Sums of squares for a spin-½ chain with XZ and X terms

Each site n ∈ ℤ has a spin ½, with Pauli matrices Xₙ, Yₙ, Zₙ, and

H = Σₙ [−XₙZₙ₊₁ + 2 Xₙ].

Bound the ground-state energy per site, e, by writing H as a constant plus squares.

Bounds are rounded outwards (lower ones down, upper ones up), but values after ≈ are rounded to the nearest. Gaps come from the printed numbers.

Term by term, e ≥ −3. Anticommuting terms do better: (−X₁Z₂ + 2X₂)² = 5, so e ≥ −√5 ≥ −2.237.

A square A†A has a nonnegative mean, and a Pauli string's lies in [−1, 1]. Write ≃ for equality once summed over translates.
A = 12 + 10X₂ + 2Z₂ + 2iY₃ − 3X₁Z₂ − 3X₂Z₃ has A†A = 270 − 12X₁ + 240X₂ + 48Z₂ − 60Z₃ − 72X₁Z₂ − 12X₂X₃ − 72X₂Z₃ ≃ 270 + 228X₁ − 12Z₁ − 12X₁X₂ − 144X₁Z₂.
B = 1 + 3iY₁ + 3Z₁ has B†B = 19 + 18X₁ + 6Z₁.
C = 1 + X₁ + X₂ − 2iY₂ − 2Z₂ has C†C = 11 + 2X₁ + 10X₂ + 2X₁X₂ − 4X₁Z₂ ≃ 11 + 12X₁ + 2X₁X₂ − 4X₁Z₂.
The summand of H is then ≃ (1/168) A†A + (1/84) B†B + (1/28) C†C − 187/84, so e ≥ −187/84 ≈ −2.2262.

Matrix-product states of bond dimension χ give e ≤ −2.215773 (χ = 2) and −2.215774 (χ = 4 to 32). From its unrounded means, the best has ⟨A†A⟩ = 0.52, ⟨B†B⟩ = 0.20 and ⟨C†C⟩ = 0.137. With their weights these contribute 0.0031 + 0.0024 + 0.0049 = 0.0104, which up to rounding is its excess over −187/84. The best product state found has −2.201835, which puts the correlation energy at about 0.013939. Gaps to −2.215774 below are fractions of that.

A semidefinite program finds the best squares built from all strings, of limited length, in a window of sites, with leftover terms of H bounded by their size:

most factors | most sites spanned | window | strings | e ≥ | gap | time
1 | 1 | 4 | 13 | −2.2187 | 21% | 0.01 s
1 | 1 | 12 | 37 | −2.2185 | 20% | 0.02 s
2 | 2 | 4 | 40 | −2.215819 | 0.32% | 0.02 s
2 | 2 | 10 | 112 | −2.215776 | 0.014% | 0.3 s

So −2.215776 ≤ e ≤ −2.215774. The lower bound comes from the row (2, 2, 10), by a separate certificate that is not printed.

uncertified mean | best row's optimum | trial state
XₙZₙ₊₁ | 0.380 | 0.380
Xₙ | −0.918 | −0.918
Zₙ | −0.380 | −0.380
XₙXₙ₊₁ | 0.835 | 0.836